Zero-point isotope shift between ⁹Be¹⁴N⁺ and ⁹Be¹⁵N⁺

The ³Σ⁻ state of ⁹Be¹⁴N⁺, not rotating and with electron spin ignored, is modelled in cm⁻¹ on the whole line by

H = −12.2976 d²/dx² + V, V = 18440y² − 1000y⁴ − 400y⁵, y = 1 − e⁻ˣ < 1.

Here x = 2(r − 1.587) for a bond length r in Å, and the reduced mass 5.48324 u gives the kinetic coefficient K = 12.2976. V was fitted to B3LYP/def2-TZVPP energies from 1.34 to 2.09 Å (rms error 4 cm⁻¹ about its unrounded minimum) and made to keep a single well outside that range; the rounded numbers define H.

For ⁹Be¹⁵N⁺ (reduced mass 5.62977 u) V is the same and K = 11.9775. With E(K) the lowest eigenvalue, bound Δ = E(12.2976) − E(11.9775), and the rms spread of r in ⁹Be¹⁴N⁺. All claims are about this model, not about experiment.

Bounds, including derived ones and any figure marked "at least", are rounded outwards (lower ones down, upper ones up). Percentages of Δ come from the printed bounds, and ⟨V⟩ is the printed upper bound less the kinetic energy.

Sturm's theorem gives V ≥ 17040y², a Morse curve, so at each K used below

E(K) ≥ √(17040K) − K/4.

This is 454.6 for ⁹Be¹⁴N⁺ and 448.7 for ⁹Be¹⁵N⁺. The state exp(−px − be⁻ˣ) has kinetic energy Kp/2. For ⁹Be¹⁴N⁺, p = 38.1 and b = 38.6 give 234.26928 and ⟨V⟩ ≈ 238.36537, so E ≤ 472.63465, with energy variance 1.178. For ⁹Be¹⁵N⁺, p = 38.7 and b = 39.2 give 231.76463 and ⟨V⟩ ≈ 234.72424, so E ≤ 466.48887, with energy variance 1.112. From V ≥ 17000y², the next levels are at least 1344 and 1326.7. Temple's inequality subtracts 1.178/871.37 and 1.112/860.21, leaving the lower bounds 472.63328 and 466.48757.

Subtracting gives −12 ≤ Δ ≤ 24 with the Morse bound, which does not even fix the sign. But H is linear in K, so E(K) is concave, and the slope Δ/0.3201 lies between those of chords reaching a distance h further out on either side, to fictitious masses. Errors in E are then multiplied by 0.3201/h, while curvature costs more as h grows. With h = 6, the Morse formula gives E(18.2976) ≥ 553.8 and E(5.9775) ≥ 317.6, so

(553.8 − 472.63465)/6 ≤ Δ/0.3201 ≤ (466.48887 − 317.6)/6, or 4.3 ≤ Δ ≤ 8.0.

The table repeats this with three grades of bound on E, each also calculated at the fictitious masses. The last multiplies the trial state by a sextic in y (6 ms per mass), which gives [472.6341767, 472.6341773] and [466.4884363, 466.4884370] for the two real ones.

Δ from | Morse | Temple | Temple, 7 functions
subtraction | [−12, 24] | [6.1444, 6.1471] | [6.1457397, 6.1457410]
h = 6 | [4.3, 8.0] | [5.4, 7.3] | [5.4, 7.3]
h = 2 | [2.7, 9.1] | [5.87, 6.48] | [5.87, 6.48]
h = 0.5 | [−6, 18] | [6.04, 6.26] | [6.04, 6.26]
h = 0.1 | [−52, 63] | [6.08, 6.21] | [6.09, 6.21]
h = 0.02 | [−283, 290] | [6.08, 6.21] | [6.102, 6.190]

With the Morse bound, chords at h = 6 narrow the width from 586% of Δ to 60%. With Temple's, subtraction (0.044% of Δ) beats the best chords (2.1%, at h = 0.1). With 7 functions, subtraction (2.1×10⁻⁵% of Δ) beats the best chords (1.4%, at h = 0.02). The table's best ends give 6.1457397 ≤ Δ ≤ 6.1457410 cm⁻¹. The harmonic rule √18440·(√12.2976 − √11.9775) = 6.2385 is too high by at least 0.092; less the Morse term 0.3201/4 it is 6.1585, too high by at least 0.012.

The slope dE/dK is ⟨−d²/dx²⟩. Chords to K = 12.2976 ± 0.01, with 11 functions, put it between 19.0678 and 19.0758, so Heisenberg's inequality gives Var x ≥ 1/(4·19.0758). In the other direction, the sum rule Σₙ(Eₙ − E₀)|x₀ₙ|² = 12.2976 gives Var x ≤ 12.2976/(E₁ − E₀). From V ≥ 17000y², E₂ ≥ 2209, and Lehmann's method with 10 functions proves E₁ − E₀ ≥ 925.79. Dividing by the scale 2 Å⁻¹, the rms spread of r in ⁹Be¹⁴N⁺ lies in [5.723, 5.763] pm. A grid solution has 5.743 pm, with 1.3% of the sum rule beyond n = 1 (both uncertified). The harmonic value 5.6816 pm is too low by at least 0.041 pm.

Gaps and ratios use the printed bounds unless stated. Intermediate decimals and uncertified values are each rounded from full precision.